Bose–Hubbard model on the simple cubic lattice at filling 1/4

Each site of the infinite simple cubic lattice holds any number of bosons, n = b†b. A site has 6 neighbours.
H = −Σ_⟨ij⟩ K_ij + Σ u_i, with K_ij = b_i†b_j + h.c. and u = 5n(n − 1).
Bound e, the lowest energy per site at mean density ⟨n⟩ = 1/4.

Bounds and percentage ranges are rounded outwards (lower ends down, upper ends up). Gaps and other percentages come from the printed numbers.

Anderson's bound writes H as a sum of overlapping cluster Hamiltonians h, each at least its lowest level. A chemical potential handles the density: replacing u by v = u + 6n shifts e by 1.5. Each h conserves N = Σ n, so small N can be diagonalized (levels at or near the minimum are rounded down, to certified floors). For the tail of large N, h is bounded by a sum of one-site floors, since ±K_ij ≤ n_i + n_j.
A bond has h = −K₁₂ + (1/6)(v₁ + v₂). On |1, 1⟩, |2, 0⟩ (symmetrized) it is [2, −2; −2, 11/3]. For N = 0…2 the lowest levels are 0, −0.0001, 0.667. For whole n the floor is (5/6)n² − (5/6)n ≥ 0 on each end, so h ≥ 0 for all N. So e ≥ −1.5 + 3 × (−0.0001) ≥ −1.501.

For the star of bonds around a site, let h be 0.53u + 2.58n at the centre, plus the mean of 0.47u + 2.53n − 3K over its 6 neighbours. For N = 0…4 the lowest levels are 0, −0.1316, −0.1313, −0.023, 0.185, and none is below 0.496 from there to N = 8. For whole n the floor is 2.65n² − 3.07n ≥ 0.7n − 1.12 on the centre and (47/120)n² − 0.47n ≥ 0.7n − 467/600 on each of 6 tips, so h ≥ 0.7N − 5.79, which is at least 0.51 from N = 9 on. The stars add up to H with u replaced by u + 5.11n, so e ≥ −1.2775 − 0.1316 ≥ −1.410.

Trial states bound e from above. The best Gutzwiller product of one-site states that was found has probabilities P(0), P(1), … ≈ 0.760, 0.230, 0.010, <0.001, … with |⟨b⟩| = 0.49. From its unrounded amplitudes, on-site energy 0.101 and hopping −1.423 give e ≤ −1.322. Products of clusters of 2 sites, holding 1/6 of the bonds, give −1.324. Those of 4 sites, holding 1/3 of the bonds, give −1.326.

In the table, a cluster's bonds first have equal weights within a class, each with its share of its ends. Then each u, n and bond gets its own weight. The chemical potential is optimized for every entry. Sectors up to the listed N are certified one by one, on symmetric states, which hold the lowest level by Perron–Frobenius. A double star is a bond and every bond that touches it. 'With all neighbours' adds every adjacent site, and all bonds among them. Gaps from the reweighted bounds to −1.326 are relative to T = 1.42, the size of the hopping energy in the cluster product.
clusters | sites | N ≤ | states in the largest sector | e ≥ (equal) | e ≥ (reweighted) | gap | seconds
bonds | 2 | 24 | 13 | −1.501 | −1.501 | 12% | 0.09
4-rings | 4 | 5 | 10 | −1.501 | −1.501 | 12% | 0.04
two 4-rings on one bond | 6, 6 | 7 | 208 | −1.423 | −1.421 | 6.7% | 0.4
stars | 7 | 9 | 90 | −1.409 | −1.409 | 5.8% | 0.2
double stars | 12 | 14 | 8246 | −1.392 | −1.384 | 4.1% | 3
bonds with all neighbours | 12 | 14 | 137360 | −1.389 | −1.383 | 4.0% | 78

Once averaged over the lattice's symmetries, a state has the same ⟨n⟩, ⟨u⟩ and ⟨K⟩ throughout each class, and reweighting exploits that. The optimum of the equally weighted bonds with all neighbours has these uncertified averages:
part | averages | its best share of the class's u or K
α: 2 sites of degree 6 | ⟨n⟩ = 0.25, ⟨u⟩ = 0.066 | 0.59
β: 2 sites of degree 1 | ⟨n⟩ = 0.24, ⟨u⟩ = 0.051 | 0.06
γ: 8 sites of degree 2 | ⟨n⟩ = 0.25, ⟨u⟩ = 0.054 | 0.35
1 bond α–α | ⟨K⟩ = 0.47 | 0.20
2 bonds α–β | ⟨K⟩ = 0.47 | 0.13
8 bonds α–γ | ⟨K⟩ = 0.48 | 0.60
4 bonds γ–γ | ⟨K⟩ = 0.50 | 0.07
After reweighting, ⟨u⟩ = 0.065 on sites and ⟨K⟩ = 0.48 on bonds. Leaving the weights of n, of u or of the bonds unoptimized gives −1.387, −1.386 or −1.388. With all weights free, also making equivalent sites agree on every P(n) up to n = 4 adds nothing visible. At the reweighted optimum (−1.383) the 12-site cluster has N = 3, and P(n) ≈ 0.757, 0.237, 0.006, <0.001, … on a site of degree 6, against 0.760, 0.231, 0.009, <0.001, … in the cluster product. Thus −1.383 ≤ e ≤ −1.326, and the Gutzwiller bound is too high by 0.28% to 4.3% of T.

With the hopping scaled by s, using reweighted double stars:
s | e ≥ | Gutzwiller e ≤ | its largest |⟨b⟩|
1/4 | −0.327 | −0.299 | 0.46
1/2 | −0.670 | −0.626 | 0.47
3/4 | −1.024 | −0.969 | 0.48
5/4 | −1.748 | −1.680 | 0.49
3/2 | −2.114 | −2.042 | 0.49
2 | −2.851 | −2.774 | 0.49
As e is concave in s, the true hopping energy at s = 1 is at least (−2.851 + 1.326)/1 = −1.525 and at most (−1.326 + 0.327)/0.75 = −1.332.